Counting the levels of BHe⁶⁺ under −1.28 at R = 10

An electron in ℝ³ has H = −½Δ − 5/r_A − 2/r_B in atomic units, with A and B fixed 10 apart. How many states, not counting spin, lie below E = −1.28?

Intervals for energies are rounded outwards (lower ends down, upper ends up). The percentage comes from the printed numbers.

The united atom, of charge 7, has n < 35/8 there, or 1 + 4 + 9 + 16 = 30 states. Separate atoms, each shifted by the other charge over R, have 1 + 4 + 9 = 14 on A under −27/25 and 1 on B under −39/50. The classical phase space holds 14.6. None of this is a proof.

With ξ = (r_A+r_B)/10, η = (r_B−r_A)/10 and axial angular momentum ±m, 2r_Ar_B(H + 1.28) splits into
X = −∂(ξ²−1)∂ + m²/(ξ²−1) + 64(ξ²−1) − 70ξ and Y = −∂(1−η²)∂ + m²/(1−η²) + 64(1−η²) − 30η.
Its positive prefactor keeps the number of negative directions, so each pair of eigenvalues with αᵢ + βⱼ < 0 is one level under −1.28, whose united-atom name has l = j+m and n = i+l+1. On Laguerre and Legendre series X and Y are diagonal plus squares. Dropping all squares gives αᵢ ≥ 16(2i+m+1) − m²/4 − 84.765625 and βⱼ ≥ l(l+1) − 30. Keeping the squares among the first N and L coefficients raises these floors, and setting the other coefficients to zero gives ceilings. That brackets the number of levels at each m:
N | L | m=0 | m=1 | m=2 | m≥3 | states | time
0 | 0 | 0–26 | 0–17 | 0–10 | 0–8 | 0–96 | 1 ms
2 | 3 | 3–20 | 1–13 | 0–7 | 0–2 | 5–64 | 8 ms
3 | 5 | 5–15 | 2–8 | 1–2 | 0–1 | 11–37 | 10 ms
4 | 7 | 7–11 | 3–4 | 1 | 0 | 15–21 | 10 ms
5 | 9 | 7 | 3 | 1 | 0 | 15 | 10 ms

Here are the eigenvalues, each certified to a unit in its last place, and the last β with which each α has a negative sum. All of them grow with m, so the first empty m ends the list.
m = 0: α = −57.8, −30.4, 1.4, 36.8, …; β = −13.1, 18.6, 42.8, 45.9, 63.5, …. −57.8 pairs up to 45.9 (1sσ to 4fσ); −30.4 pairs up to 18.6 (2sσ, 3pσ); 1.4 pairs up to −13.1 (3sσ).
m = 1: α = −45.3, −15.5, 18.2, …; β = 3.8, 33.5, 55.1, …. −45.3 pairs up to 33.5 (2pπ, 3dπ); −15.5 pairs up to 3.8 (3pπ).
m = 2: α = −32.6, −0.6, …; β = 20.7, 48.2, …. −32.6 pairs up to 20.7 (3dδ).
m = 3: α = −19.7, …; β = 37.8, …. No sum is negative.
That makes exactly 7 + 2×(3 + 1) = 15 states.

Compared with the united atom, 4sσ, 4pσ, 4pπ, 4dσ, 4dπ, 4dδ, 4fπ, 4fδ and 4fφ have risen above −1.28. The last level in is 3sσ, in [−1.56, −1.55], and the first out is 5gσ, in [−1.15, −1.14]. Phase space was 2.7% too low.

At R = 5, X's last terms become 16(ξ²−1) − 35ξ, and Y's 16(1−η²) − 15η.
m = 0: α = −31.4, −19.6, −3.3, 16.2, …; β = −6.2, 9.7, 18.6, 21.9, 29.5, 39.0, …. −31.4 pairs up to 29.5 (1sσ to 5gσ); −19.6 pairs up to 18.6 (2sσ to 4dσ); −3.3 pairs up to −6.2 (3sσ).
m = 1: α = −26.9, −12.4, 5.6, …; β = 2.8, 16.4, 23.2, 29.7, …. −26.9 pairs up to 23.2 (2pπ to 4fπ); −12.4 pairs up to 2.8 (3pπ).
m = 2: α = −22.0, −5.4, …; β = 11.9, 23.4, …. −22.0 pairs up to 11.9 (3dδ).
m = 3: α = −16.8, …; β = 21.3, …. No sum is negative.
That makes exactly 9 + 2×(4 + 1) = 19 states. From R = 10, the list gains 4fπ, 4dσ and 5gσ.

At R = 20, X's last terms become 256(ξ²−1) − 140ξ, and Y's 256(1−η²) − 60η.
m = 0: α = −111.6, −52.3, 11.2, 78.6, …; β = −27.1, 36.6, 89.0, 96.2, 144.3, …. −111.6 pairs up to 96.2 (1sσ to 4fσ); −52.3 pairs up to 36.6 (2sσ, 3pσ); 11.2 pairs up to −27.1 (3sσ).
m = 1: α = −83.0, −21.5, 44.0, …; β = 5.8, 67.5, 117.8, …. −83.0 pairs up to 67.5 (2pπ, 3dπ); −21.5 pairs up to 5.8 (3pπ).
m = 2: α = −54.3, 9.2, …; β = 38.7, 98.3, …. −54.3 pairs up to 38.7 (3dδ).
m = 3: α = −25.6, …; β = 71.6, …. No sum is negative.
That makes exactly 7 + 2×(3 + 1) = 15 states.